Exactly solvable pieces for the SU(5) Heisenberg model on the Shastry–Sutherland lattice, J = (1, 1)

SU(5) spins, each with five colours, sit on the infinite Shastry–Sutherland lattice (a square lattice with orthogonal diagonal dimers, equivalent to the tiling 3².4.3.4). Its 2D cell has four sites (A1 to A4), and A2(−1,0) is A2 shifted by (−1,0) cells. Each cell's ten bonds form two symmetry classes:
class 1, J₁ = 1: A1–A2, A1–A2(−1,0), A1–A3, A1–A3(0,1), A2–A4, A2–A4(0,1), A3–A4, A3–A4(−1,0) (making a connected net)
class 2, J₂ = 1: A1–A4(−1,1), A2–A3 (making dimers)
H = Σ J Pᵢⱼ counts each bond once, and Pᵢⱼ swaps two sites' colours. Bound the ground-state energy per site, e.

Decimal bounds are rounded outwards (lower ones down, upper ones up). Gaps and percentages come from the printed numbers.

Let pₖ be the mean of ⟨P⟩ over class k. The classes have 2 and 1/2 bonds per site, so e = 2p₁ + (1/2)p₂. An operator inequality on a small piece, averaged over its symmetry copies, constrains p₁ and p₂ in any state. Minimizing e under such constraints gives a lower bound. A piece's sites are numbered as listed. The sum C of all swaps within a set equals Σ (column − row) over the boxes of its Young diagram, which has at most five rows, and subsets' diagrams combine by the Littlewood–Richardson rule. Diagrams are given by row lengths, in the order of the C terms.

Single bonds allow −1 ≤ p₁, p₂ ≤ 1, so e ≥ −5/2, with the optimum p = (−1, −1).

Stars.
(a) On the five-arm star {A1, A2, A3, A2(−1,0), A3(0,1), A4(−1,1)}, P₁₂+P₁₃+P₁₄+P₁₅+P₁₆ = C(1…6) − C(2…6) has minimum −4, at [2,1⁴] [2,1³] (C = −9, −5), and next −3, for example at [2,2,1,1] [2,2,1] (C = −5, −2). Its bonds 1–2, 1–3, 1–4, 1–5 (class 1) and 1–6 (class 2) give 4p₁ + p₂ ≥ −4, which the last optimum's −5 violates.
By (a), e = (1/2)(4p₁ + p₂) ≥ −2, now at p = (−3/4, −1).

Simplices gain nothing, as p = (−3/4, −1) still satisfies the one inequality kept for these pieces: 2p₁ + p₂ ≥ −3, from equal weights on the triangle {A1, A2, A3}.

Complete multipartite pieces gain nothing, as p = (−3/4, −1) still satisfies the one inequality kept for these pieces: 4p₁ ≥ −4, from equal weights on the square {A1, A4, A2, A3} (opposite corners first).

Pieces with weighted inner bonds gain nothing, as p = (−3/4, −1) still satisfies all 35 inequalities kept for these pieces, which aren't listed here.

Trial states give upper bounds.
A group of n sites, antisymmetrized in n colours, has P = −1 inside. Between groups of n and m sites with s colours in common, ⟨P⟩ = s/(nm).
Colour {A1, A2, A3, A4} with 1,2,3,4, {A1(0,1), A2(0,1), A3(0,1), A4(0,1)} with 1,2,3,5 and {A1(0,2), A2(0,2), A3(0,2), A4(0,2)} with 1,2,4,5, and repeat by (1,1) and (1,−2). Then p₁ = (12 × (−1) + 12 × 3/16)/24 = −13/32 and p₂ = (3 × (−1) + 3 × 3/16)/6 = −13/32, so e ≤ −65/64 < −1.0156.
Colour {A1, A2, A3, A4, A4(−1,0)} with 1,2,3,4,5 and {A1(0,1), A2(0,1), A3(0,1)} with 1,2,3, and repeat by (1,1) and (1,−1). Then p₁ = (7 × (−1) + 9 × 1/5)/16 = −13/40 and p₂ = (2 × (−1) + 2 × 1/5)/4 = −2/5, so e ≤ −17/20 = −0.85.
Random colours have e = 1/2, and the first state gains 97/64 on that.

Each row keeps the pieces above it, except in the last column. Gaps run from the exact fractions above to the −65/64 of the first state, relative to that gain.
pieces added | inequalities kept for these pieces (the strongest for each left side) | e ≥ | gap | e ≥ from these and single bonds
single bonds | 4 | −2.5000 | 98% | −2.5000
stars | 5 | −2.0000 | 65% | −2.0000
simplices | 1 | −2.0000 | 65% | −2.5000
complete multipartite pieces | 1 | −2.0000 | 65% | −2.5000
pieces with weighted inner bonds | 35 | −2.0000 | 65% | −2.5000
Of the inequalities kept in all rows together, 39 aren't printed above, as no bound in the table needs them.

So −2.0000 ≤ e ≤ −1.0156. With e ≤ −65/64, single bonds and the lettered inequalities force p₁ ≤ −0.257. Separable pairs have p₁ ≥ 0, so there are entangled bonds in class 1.

With unweighted pieces alone, the bound depends on the number of colours as follows:
colours | inequalities that decide | e ≥
2 | 4p₁ ≥ −1 (four-arm star); 2p₁ + p₂ ≥ 0 (triangle) | −1/4
3 | 4p₁ + p₂ ≥ −2 (five-arm star) | −1
4 | 4p₁ + p₂ ≥ −3 (five-arm star) | −3/2
5 | 4p₁ + p₂ ≥ −4 (five-arm star) | −2
6 or 8 | p₁ ≥ −1 (bond); p₂ ≥ −1 (bond) | −5/2